Three-index conditions on a few orbitals: carbodiimide (HNCNH), (8e, 8o)

The model geometry is C2, with these bond lengths in Å: each C–N 1.22; N1–H1, N2–H2 0.99. Angles: N1–C–N2 180°, H1–N1–C 126°. Dihedral: H1–N1–N2–H2 −98°. H is the Coulomb Hamiltonian of 8 electrons in the 8 natural orbitals of a ¹A CASSCF/cc-pVDZ solution, with 7 inner orbitals (4 a, 3 b) kept full. This finite model is defined by its integrals in double precision, and its lower bounds say nothing about the continuum.

Orbitals (C2 labels; main atomic weights):
1 (b): σ(N–H); N 2p 53%, H 1s 26%
2 (a): σ(N–H); N 2p 53%, H 1s 28%
3 (b): π(C–N); N 2p 75%, C 2p 21%
4 (a): nonbonding; N 2p 76%, C 2p 19%
5 (b): π*(C–N); C 2p 53%, N 2p 38%
6 (a): π*(C–N); C 2p 53%, N 2p 39%
7 (a): σ*(N–H); H 1s 55%, N 2p 20%, non-valence 10%
8 (b): σ*(N–H); H 1s 55%, N 2p 22%, non-valence 10%

The determinant Φ with occupations |22220000⟩ lies at −147.9051 hartree. E is H's lowest singlet eigenvalue, in millihartree (mEh) from there, and −E will be called the correlation energy. On which orbitals must T1 and T2′ be imposed to mend the DQG lower bound?

Energy bounds are rounded outwards (lower ones down, upper ones up). The gaps and percentages that follow come from the printed numbers.

⟨H⟩ is linear in the one- and two-electron density matrices (the moments), so its minimum under conditions that every state obeys is a lower bound, here certified in interval arithmetic. The minimizing moments are called the optimum. With annihilators a, occupations n = a†a and their total N, ⟨B†B⟩ ≥ 0 for any linear combination B of monomials aa (D), a†a† (Q) or a†a (G). For aaa (T1) or a†aa (T2), the three-electron terms cancel in ⟨B†B + BB†⟩ ≥ 0. T2′ is ⟨B†B + CC†⟩ ≥ 0, where C is of type a†aa and B adds single annihilators to it. The moments are spin-invariant, and obey the sum rules ⟨X(N − 8)⟩ = ⟨XS_z⟩ = 0 for X = 1 or a†a.

Full CI (900 ¹A functions) gives a state Ψ with the leading weights |22220000⟩ 0.937, |22111100⟩ 0.017, |22202000⟩ 0.0065, |22020200⟩ 0.0057, |11220011⟩ 0.0049, |22022000⟩ 0.0032 and occupations 1.981, 1.981, 1.955, 1.953, 0.049, 0.047, 0.017, 0.017. Ψ proves E ≤ −96.615 and is numerically exact, so a lower bound's gap to that is its own slack. DQG gives E ≥ −110.91 in 0.3 s, a gap of 14.295 mEh, or 15% of the correlation energy.

Restricted to k orbitals, T1 and T2′ are matrices with one row for each operator, or k(2k² − k + 1) spin-adapted rows. The DQG optimum, with (uncertified) occupations 1.977, 1.977, 1.948, 1.947, 0.054, 0.051, 0.023, 0.022, violates them by over 10⁻⁵ on 0 of the 28 pairs, 13 of the 56 triples and 57 of the 70 quadruples of orbitals. An eigenvalue is the least value of a condition's mean square over B with coefficients of norm 1. Each line below adds the conditions on one of the most violated sets to DQG, or on all sets of a size at once, as separate matrices.
orbitals | rows | lowest eigenvalue | E ≥ | DQG gap closed
{2,4,6} | 48 | −0.0027 | −110.87 | 0.3%
{1,3,5} | 48 | −0.0022 | −110.89 | 0.1%
{2,4,5} | 48 | −0.0021 | −110.89 | 0.1%
{5,6,7,8} | 116 | −0.0064 | −110.59 | 2.2%
{2,4,6,7} | 116 | −0.0056 | −110.72 | 1.3%
{1,3,5,8} | 116 | −0.0055 | −110.74 | 1.2%
{1,3,6,7} | 116 | −0.0045 | −110.80 | 0.8%
all pairs | 392 | – | −110.91 | 0%
all triples | 2688 | – | −110.80 | 0.8%
all quadruples | 8120 | – | −109.44 | 10%

Now grow the best of those quadruples, 5, 6 [π*(C–N)] and 7, 8 [σ*(N–H)], by adding each time the orbital that exposes the lowest eigenvalue. The DQG optimum violates T2′ on the set. Take B₁ = a†₇↓a₈↑a₆↑, B₂ = a†₇↓a₆↑a₅↑ and B₃ = a†₆↓a₆↑a₅↑ (braces are anticommutators).
rounded mean of | Ψ | DQG
{B₁†, B₁} = n₆↑(1−n₇↓)n₈↑ + (1−n₆↑)n₇↓(1−n₈↑) = n₇↓ − n₆↑n₇↓ + n₆↑n₈↑ − n₇↓n₈↑ | 0.0049 | 0.0039
{B₂†, B₂} = n₅↑n₆↑(1−n₇↓) + (1−n₅↑)(1−n₆↑)n₇↓ | 0.0087 | 0.0032
{B₃†, B₃} = n₅↑n₆↑(1−n₆↓) + (1−n₅↑)(1−n₆↑)n₆↓ | 0.0046 | 0.0027
{B₁†, B₂} = −[n₆↑(1−n₇↓) − (1−n₆↑)n₇↓]a†₈↑a₅↑ = −(n₆↑ − n₇↓)a†₈↑a₅↑ | −0.0003 | 0.0013
{B₁†, B₃} = −[n₆↑ + (1−n₆↑)]a†₆↓a†₈↑a₇↓a₅↑ = −a†₆↓a†₈↑a₇↓a₅↑ | −0.0005 | −0.0026
{B₂†, B₃} = −[n₅↑n₆↑ − (1−n₅↑)(1−n₆↑)]a†₆↓a₇↓ = (1 − n₅↑ − n₆↑)a†₆↓a₇↓ | 0.0005 | 0.0022
For B = B₁ − B₂ + B₃, the last column gives ⟨B†B + BB†⟩ = 0.0039 + 0.0032 + 0.0027 − 2×0.0013 − 2×0.0026 − 2×0.0022 = −0.0024, against 0.0168 in Ψ. With 116 rows on {5,6,7,8} (0.3 s), E ≥ −110.59: 2.2% of the DQG gap is closed.

Adding orbital 1, 2, 3 or 4 would expose an eigenvalue of −0.0025, −0.0021, −0.0026 or −0.0032, so 4 [nonbonding] is next. The previous optimum violates T1 on the enlarged set. For B = a₆↑a₅↑a₄↑, {B†, B} = n₄↑n₅↑n₆↑ + (1−n₄↑)(1−n₅↑)(1−n₆↑) = 1 − n₄↑ − n₅↑ − n₆↑ + n₄↑n₅↑ + n₄↑n₆↑ + n₅↑n₆↑ has the mean 0.0016 in Ψ, but −0.0004 in that optimum.
The previous optimum violates T2′ on the enlarged set. Take B₁ = a†₇↓a₅↑a₄↑, B₂ = a†₇↓a₈↑a₄↑ and B₃ = a†₇↓a₈↑a₇↑.
rounded mean of | Ψ | optimum
{B₁†, B₁} = n₄↑n₅↑(1−n₇↓) + (1−n₄↑)(1−n₅↑)n₇↓ = n₇↓ + n₄↑n₅↑ − n₄↑n₇↓ − n₅↑n₇↓ | 0.00982 | 0.00554
{B₂†, B₂} = n₄↑(1−n₇↓)n₈↑ + (1−n₄↑)n₇↓(1−n₈↑) | 0.00578 | 0.00419
{B₃†, B₃} = n₇↑(1−n₇↓)n₈↑ + (1−n₇↑)n₇↓(1−n₈↑) | 0.00203 | 0.00114
{B₁†, B₂} = [n₄↑(1−n₇↓) − (1−n₄↑)n₇↓]a†₅↑a₈↑ = (n₄↑ − n₇↓)a†₅↑a₈↑ | −0.00038 | 0.00132
{B₁†, B₃} = [(1−n₇↓) + n₇↓]a†₄↑a†₅↑a₈↑a₇↑ = a†₄↑a†₅↑a₈↑a₇↑ | 0.00001 | 0.00239
{B₂†, B₃} = [(1−n₇↓)n₈↑ − n₇↓(1−n₈↑)]a†₄↑a₇↑ = −(n₇↓ − n₈↑)a†₄↑a₇↑ | −0.00004 | −0.00109
For B = B₁ − B₂ − 2B₃, the last column gives ⟨B†B + BB†⟩ = 0.00554 + 0.00419 + 4×0.00114 − 2×0.00132 − 4×0.00239 − 4×0.00109 = −0.00227, against 0.02428 in Ψ. With 230 rows on {4,5,6,7,8} (0.4 s), E ≥ −110.53: 2.7% of the DQG gap is closed.

Adding orbital 1, 2 or 3 would expose an eigenvalue of −0.0057, −0.0063 or −0.0067, so 3 [π(C–N)] is next. The previous optimum violates T1 on the enlarged set. Take B₁ = a₅↓a₅↑a₃↑, B₂ = a₆↓a₆↑a₃↑ and B₃ = a₆↑a₅↑a₄↓.
rounded mean of | Ψ | optimum
{B₁†, B₁} = n₃↑n₅↑n₅↓ + (1−n₃↑)(1−n₅↑)(1−n₅↓) = 1 − n₃↑ − n₅↑ − n₅↓ + n₃↑n₅↑ + n₃↑n₅↓ + n₅↑n₅↓ | 0.0155 | 0.0188
{B₂†, B₂} = n₃↑n₆↑n₆↓ + (1−n₃↑)(1−n₆↑)(1−n₆↓) | 0.0099 | 0.0081
{B₃†, B₃} = n₄↓n₅↑n₆↑ + (1−n₄↓)(1−n₅↑)(1−n₆↑) | 0.0048 | 0.0029
{B₁†, B₂} = [n₃↑ + (1−n₃↑)]a†₅↑a†₅↓a₆↓a₆↑ = a†₅↑a†₅↓a₆↓a₆↑ | 0.0088 | 0.0083
{B₁†, B₃} = [n₅↑ + (1−n₅↑)]a†₃↑a†₅↓a₆↑a₄↓ = a†₃↑a†₅↓a₆↑a₄↓ | 0.0046 | 0.0066
{B₂†, B₃} = −[n₆↑ + (1−n₆↑)]a†₃↑a†₆↓a₅↑a₄↓ = −a†₃↑a†₆↓a₅↑a₄↓ | 0.0012 | −0.0006
For B = B₁ − B₂ − 2B₃, the last column gives ⟨B†B + BB†⟩ = 0.0188 + 0.0081 + 4×0.0029 − 2×0.0083 − 4×0.0066 − 4×0.0006 = −0.0069, against 0.0134 in Ψ.
The previous optimum violates T2′ on the enlarged set. Take B₁ = a†₃↓a₆↑a₄↑ and B₂ = a†₃↓a₅↑a₃↑.
rounded mean of | Ψ | optimum
{B₁†, B₁} = (1−n₃↓)n₄↑n₆↑ + n₃↓(1−n₄↑)(1−n₆↑) = n₃↓ − n₃↓n₄↑ − n₃↓n₆↑ + n₄↑n₆↑ | 0.0152 | 0.0179
{B₂†, B₂} = n₃↑(1−n₃↓)n₅↑ + (1−n₃↑)n₃↓(1−n₅↑) | 0.0140 | 0.0089
{B₁†, B₂} = [(1−n₃↓) + n₃↓]a†₄↑a†₆↑a₅↑a₃↑ = a†₄↑a†₆↑a₅↑a₃↑ | 0.0130 | 0.0131
In the last column the cross term's size exceeds the Cauchy–Schwarz limit √(0.0179×0.0089) = 0.0126. For B = 2B₁ − 3B₂, ⟨B†B + BB†⟩ = 4×0.0179 + 9×0.0089 − 12×0.0131 = −0.0055, against 0.0308 in Ψ. With 402 rows on {3,4,5,6,7,8} (0.9 s), E ≥ −109.36: 11% of the DQG gap is closed.

Adding orbital 1 or 2 would expose an eigenvalue of −0.0087 or −0.0089, so 2 [σ(N–H)] is next. The previous optimum violates T1 on the enlarged set. Take B₁ = a₆↑a₃↑a₂↑ and B₂ = a₆↑a₄↑a₃↑.
rounded mean of | Ψ | optimum
{B₁†, B₁} = n₂↑n₃↑n₆↑ + (1−n₂↑)(1−n₃↑)(1−n₆↑) = 1 − n₂↑ − n₃↑ − n₆↑ + n₂↑n₃↑ + n₂↑n₆↑ + n₃↑n₆↑ | 0.0079 | 0.0045
{B₂†, B₂} = n₃↑n₄↑n₆↑ + (1−n₃↑)(1−n₄↑)(1−n₆↑) | 0.0015 | 0.0007
{B₁†, B₂} = −[n₃↑n₆↑ − (1−n₃↑)(1−n₆↑)]a†₂↑a₄↑ = (1 − n₃↑ − n₆↑)a†₂↑a₄↑ | 0.0029 | 0.0038
In the last column the cross term's size exceeds the Cauchy–Schwarz limit √(0.0045×0.0007) = 0.0018. For B = B₁ − B₂, ⟨B†B + BB†⟩ = 0.0045 + 0.0007 − 2×0.0038 = −0.0024, against 0.0036 in Ψ.
The previous optimum violates T2′ on the enlarged set. Take B₁ = a†₅↓a₃↑a₂↑, B₂ = a†₄↓a₅↑a₃↑, B₃ = a†₄↓a₆↑a₄↑ and B₄ = a†₄↓a₆↑a₂↑, with {B₁†, B₃} = 0.
rounded mean of | Ψ | optimum
{B₁†, B₁} = n₂↑n₃↑(1−n₅↓) + (1−n₂↑)(1−n₃↑)n₅↓ = n₅↓ + n₂↑n₃↑ − n₂↑n₅↓ − n₃↑n₅↓ | 0.95558 | 0.95802
{B₂†, B₂} = n₃↑(1−n₄↓)n₅↑ + (1−n₃↑)n₄↓(1−n₅↑) | 0.01519 | 0.01652
{B₃†, B₃} = n₄↑(1−n₄↓)n₆↑ + (1−n₄↑)n₄↓(1−n₆↑) | 0.01393 | 0.01211
{B₄†, B₄} = n₂↑(1−n₄↓)n₆↑ + (1−n₂↑)n₄↓(1−n₆↑) | 0.01562 | 0.00984
{B₁†, B₂} = [n₃↑ + (1−n₃↑)]a†₂↑a†₄↓a₅↓a₅↑ = a†₂↑a†₄↓a₅↓a₅↑ | 0.00238 | 0.00301
{B₁†, B₄} = [n₂↑ + (1−n₂↑)]a†₃↑a†₄↓a₆↑a₅↓ = a†₃↑a†₄↓a₆↑a₅↓ | −0.07415 | −0.07622
{B₂†, B₃} = [(1−n₄↓) + n₄↓]a†₃↑a†₅↑a₆↑a₄↑ = a†₃↑a†₅↑a₆↑a₄↑ | 0.01295 | 0.01315
{B₂†, B₄} = [(1−n₄↓) + n₄↓]a†₃↑a†₅↑a₆↑a₂↑ = a†₃↑a†₅↑a₆↑a₂↑ | −0.00024 | −0.00152
{B₃†, B₄} = [(1−n₄↓)n₆↑ − n₄↓(1−n₆↑)]a†₄↑a₂↑ = −(n₄↓ − n₆↑)a†₄↑a₂↑ | −0.00313 | −0.00455
For B = B₁ − 8B₂ + 11B₃ + 9B₄, the last column gives ⟨B†B + BB†⟩ = 0.95802 + 64×0.01652 + 121×0.01211 + 81×0.00984 − 16×0.00301 − 18×0.07622 − 176×0.01315 + 144×0.00152 − 198×0.00455 = −0.13889, against 0.64133 in Ψ. With 644 rows on {2,3,4,5,6,7,8} (2.0 s), E ≥ −105.32: 39% of the DQG gap is closed.

Orbital 1 [σ(N–H)] comes last. With 968 rows on {1,2,3,4,5,6,7,8} (5.7 s), E ≥ −96.945: 98% of the DQG gap is closed, and 0.330 mEh (0.34% of the correlation energy) is left.

Leaving one orbital out loses part of the full gain, from DQG to T1 and T2′ on all orbitals:
orbital | occupation in Ψ | E ≥ | share of the full gain lost
1 [σ(N–H)] | 1.981 | −105.32 | 60%
2 [σ(N–H)] | 1.981 | −105.42 | 61%
3 [π(C–N)] | 1.955 | −104.33 | 53%
4 [nonbonding] | 1.953 | −104.26 | 52%
5 [π*(C–N)] | 0.049 | −103.42 | 46%
6 [π*(C–N)] | 0.047 | −103.49 | 47%
7 [σ*(N–H)] | 0.017 | −103.55 | 47%
8 [σ*(N–H)] | 0.017 | −103.65 | 48%